Weighted cluster bounds for the extended Hubbard model of poly(1,4-fulvenylene ketone)

An infinite chain of C7H4O units is modelled by one π orbital on each of the sites A, B, C, D, E, F, G (carbon); L (carbonyl oxygen). Each cell's bonds, with the far end's cell offset in brackets, are of six types:
  α: A–B, C–D, with t = 2.6
  β: E–F, with t = 2.6
  γ: G–L, with t = 2.6
  δ: A–E, D–E, with t = 2.2
  ζ: B–C, with t = 2.2
  θ: D–G, G–A(1), with t = 2.2
Coordination numbers are 3 for A, D, E and G, 2 for B and C, and 1 for F and L.

  H = Σ_bonds [−t T_ij + V q_i q_j] + Σ_sites [(U/2) q_i² + ε q_i],

with T_ij = Σ_σ (c†_iσ c_jσ + h.c.) and q_i = n_i − 1. Here V = 4 and U = 10; ε = 0 on A, B, C, D, E, F and G; ε = −2.4 on L. Energies are in eV. There is n = 1 electron per site, and e is the ground-state energy per site. How well do clusters of 2 to 7 sites bound e from below?

Bounds are rounded outwards (lower ones down, upper ones up), and levels are rounded down unless marked “about”. Unless stated otherwise, gaps and percentages come from the printed numbers.

Single bonds. Sharing each site's terms equally among its bonds writes H − μ Σ q_i, with μ = −2, as a sum of two-site operators h.
  α, 2 per cell (1 = A, 2 = B): h = −2.6 T_12 + 4 q_1 q_2 + (5/3) q_1² + 2.5 q_2² + (2/3) q_1 + q_2. Its lowest level, with two electrons, is −5.1277.
  β, 1 per cell (1 = E, 2 = F): h = −2.6 T_12 + 4 q_1 q_2 + (5/3) q_1² + 5 q_2² + (2/3) q_1 + 2 q_2. Its lowest level, with two electrons, is −4.1347.
  γ, 1 per cell (1 = G, 2 = L): h = −2.6 T_12 + 4 q_1 q_2 + (5/3) q_1² + 5 q_2² + (2/3) q_1 − 0.4 q_2. Its lowest level, with two electrons, is −4.0988.
  δ, 2 per cell (1 = A, 2 = E): h = −2.2 T_12 + 4 q_1 q_2 + (5/3)(q_1² + q_2²) + (2/3)(q_1 + q_2). Its lowest level, with two electrons, is −4.7460.
  ζ, 1 per cell (1 = B, 2 = C): h = −2.2 T_12 + 4 q_1 q_2 + 2.5(q_1² + q_2²) + (q_1 + q_2). Its lowest level, with two electrons, is 0.5 − 0.1√1961 ≥ −3.9284.
  θ, 2 per cell (1 = D, 2 = G): the same h as δ.
A cell has ⟨Σ q_i⟩ = 0, so e ≥ [2 × (−5.1277) − 4.1347 − 4.0988 + 2 × (−4.746) − 3.9284 + 2 × (−4.746)]/8 ≥ −5.1752.

Upper bounds come from trial states. Uncorrelated sites, filled at random so as to minimize just the on-site terms, have energy 0. A Hartree–Fock state (local spins up to 0.33, a net spin of 0.02 per site) gives e ≤ −1.6146. Matrix-product states of bond dimension 16, 40 and 100 give e ≤ −1.9095, −1.9403 and −1.9433. A gap is the distance from a lower bound to −1.9433, relative to the energy 1.9433 gained over the uncorrelated sites.

Anderson's clusters. Averaging a ground state over the lattice's symmetries keeps its energy and gives equivalent terms equal means. The equivalent sites are A ~ D and B ~ C. So if a cluster operator h has the same total coefficient, for each type of term, as one cell of H − μ Σ q_i, then 8e = ⟨h⟩, which is at least the lowest level λ of h over all sectors of particle number and Sᶻ. Each bound has its own best μ, and a cluster's means refer to a mixture of the lowest states of h with the right density. Several clusters (I, II, …) may share h, and then their λ add. In equal sharing, each of them counts once for every symmetric copy that it has per cell. The table gives the lower bound on e when each total is shared equally, and when the shares are optimized. Sites are named by position, so B1 is site B of cell 1.
row | sites | shape | bonds | largest sector | equal weights | optimized | gap | seconds
(a) | A0 B0 E0; D0 G0 L0; A0 E0 F0; A0 B0 C0 | path; path; path; path | 1α 1δ; 1γ 1θ; 1β 1δ; 1α 1ζ | 9 | −3.2579 | −3.0498 | 57% | 0.2
(b) | A0 B0 C0; A0 E0 F0; D0 G0 L0 | path; path; path | 1α 1ζ; 1β 1δ; 1γ 1θ | 9 | −3.6517 | −3.4271 | 76% | 0.1
(c) | C0 D0 E0 G0; A0 D0 E0 F0; D0 G0 L0 A1; A0 B0 C0 D0 | star; star; star; path | 1α 1δ 1θ; 1β 2δ; 1γ 2θ; 2α 1ζ | 36 | −2.6621 | −2.2656 | 17% | 0.4
(d) | C0 D0 E0 F0 G0; B0 C0 D0 G0 L0; A0 D0 E0 G0 A1 | tree; path; path | 1α 1β 1δ 1θ; 1α 1γ 1ζ 1θ; 2δ 2θ | 100 | −3.0053 | −2.3992 | 23% | 1
(e) | B0 C0 D0 E0 G0; D0 E0 F0 G0 L0; A0 D0 E0 G0 A1 | tree; path; path | 1α 1δ 1ζ 1θ; 1β 1γ 1δ 1θ; 2δ 2θ | 100 | −3.0915 | −2.4278 | 25% | 2
(f) | C0 D0 E0 F0 G0 L0; A0 B0 C0 D0 E0 F0; C0 D0 G0 L0 A1 B1 | tree; 5-ring, one dangling site; tree | 1α 1β 1γ 1δ 1θ; 2α 1β 2δ 1ζ; 2α 1γ 2θ | 400 | −2.5365 | −2.1177 | 9.0% | 3
(g) | B0 C0 D0 E0 F0 G0; A0 D0 E0 G0 L0 A1 | tree; tree | 1α 1β 1δ 1ζ 1θ; 1γ 2δ 2θ | 400 | −2.8881 | −2.2456 | 16% | 2
(h) | B0 C0 D0 E0 F0 G0 L0; A0 B0 C0 D0 E0 G0 A1 | tree; 5-ring, two dangling sites | 1α 1β 1γ 1δ 1ζ 1θ; 2α 2δ 1ζ 2θ | 1225 | −2.5566 | −2.1998 | 13% | 5
(i) | B0 C0 D0 E0 F0 G0 L0; A0 D0 E0 F0 G0 L0 A1 | tree; tree | 1α 1β 1γ 1δ 1ζ 1θ; 1β 1γ 2δ 2θ | 1225 | −2.6671 | −2.1584 | 11% | 5
With equal weights (d), (e), (g), (h) and (i) each lose to some smaller cluster. Optimized, (c) with 4 sites beats every equal-weight row.

Number the sites as listed, from 1. Row (b) has bonds α 12, ζ 23 in I, β 23, δ 12 in II and γ 23, θ 12 in III. In its certificate, at μ = −0.07, h is the sum over rows of the coefficient times the average of the operators.
operators | equal share | mean at equal shares (uncertified) | optimized coefficient, rounded
q_i² on A and D, total 10:
  I: q_1² | 1/3 | 0.49 | 2.2
  II: q_1² | 1/3 | 0.48 | 3.93
  III: q_1² | 1/3 | 0.48 | 3.87
q_i² on B and C, total 10:
  I: q_2² | 1/2 | 0.49 | 9.37
  I: q_3² | 1/2 | 0.03 | 0.63
q_i on A and D, total 0.14:
  I: q_1 | 1/3 | 0.01 | 0.14
  II: q_1 | 1/3 | 0.01 | 0.1
  III: q_1 | 1/3 | −0.01 | −0.1
q_i on B and C, total 0.14:
  I: q_2 | 1/2 | −0.01 | 0.15
  I: q_3 | 1/2 | −0.0003 | −0.01
The terms that leave no choice add −5.2 T_12 − 2.2 T_23 + 8 q_1 q_2 + 4 q_2 q_3 on I; −2.6 T_23 − 4.4 T_12 + 5 q_2² + 5 q_3² + 4 q_2 q_3 + 8 q_1 q_2 + 0.07 q_2 + 0.07 q_3 on II; −2.6 T_23 − 4.4 T_12 + 5 q_2² + 5 q_3² + 4 q_2 q_3 + 8 q_1 q_2 − 2.33 q_3 + 0.07 q_2 on III.
With 0, 1, 2, … electrons the lowest levels are about 23.92, 0.43, −9.378, −9.382, −9.380, 0.70, 24.48 on I; 25.69, 5.76, −5.94, −8.990, −5.77, 6.08, 26.17 on II; 28.23, 8.14, −4.24, −9.046, −7.84, 3.56, 23.51 on III. The proved minima give e ≥ [−9.3818 − 8.9905 − 9.0459]/8 ≥ −3.4273. A separate certificate, not shown, has less rounded coefficients, and its own minima over all particle numbers give −3.4271. Equal weights let ⟨q_2²⟩ in I exceed ⟨q_3²⟩ in I by 0.46, and the optimum brings both to about 0.44.

Reweighting (b) gains 0.2246, or 13% of its gap at equal weights. By the unrounded bounds of separate runs, reweighting only q_i² gives over 99% of that gain and only q_i gives under 1%.

The gap 1.4838 of (b) splits among the terms of H by the difference of their uncertified means:
term | coefficient per site | mean in the bound | in the best trial state | part of the gap
T_ij on α bonds | −0.65 | 1.85393 | 1.52114 | 0.2163
T_ij on β bonds | −0.325 | 0.52641 | 1.58503 | −0.3441
T_ij on γ bonds | −0.325 | 0.54615 | 1.58387 | −0.3373
T_ij on δ bonds | −0.55 | 1.91738 | 0.55780 | 0.7478
T_ij on ζ bonds | −0.275 | 0.59089 | 0.65636 | −0.0180
T_ij on θ bonds | −0.55 | 1.90923 | 0.57226 | 0.7353
q_i² on A and D | 1.25 | 0.45837 | 0.34730 | −0.1388
q_i² on B and C | 1.25 | 0.44266 | 0.32013 | −0.1532
q_i² on E | 0.625 | 0.47512 | 0.33528 | −0.0874
q_i² on F | 0.625 | 0.05790 | 0.26198 | 0.1276
q_i² on G | 0.625 | 0.47744 | 0.37302 | −0.0653
q_i² on L | 0.625 | 0.06471 | 0.32557 | 0.1630
q_i q_j on α bonds | 1 | −0.41251 | −0.23298 | 0.1795
q_i q_j on β bonds | 0.5 | −0.03732 | −0.22644 | −0.0946
q_i q_j on γ bonds | 0.5 | −0.04189 | −0.27991 | −0.1190
q_i q_j on δ bonds | 1 | −0.43780 | −0.08085 | 0.3570
q_i q_j on ζ bonds | 0.5 | −0.14366 | −0.08912 | 0.0273
q_i q_j on θ bonds | 1 | −0.43555 | −0.09577 | 0.3398
q_i on L | −0.3 | 0.02435 | 0.19846 | −0.0522
These approximate parts add up to 1.4837.

Result: −2.1177 ≤ e ≤ −1.9433 eV, a gap of 9.0%. The lower bound comes from row (f), by a separate certificate that is not shown. The best mean-field energy found, −1.6146, is too high by 0.3287 to 0.5031.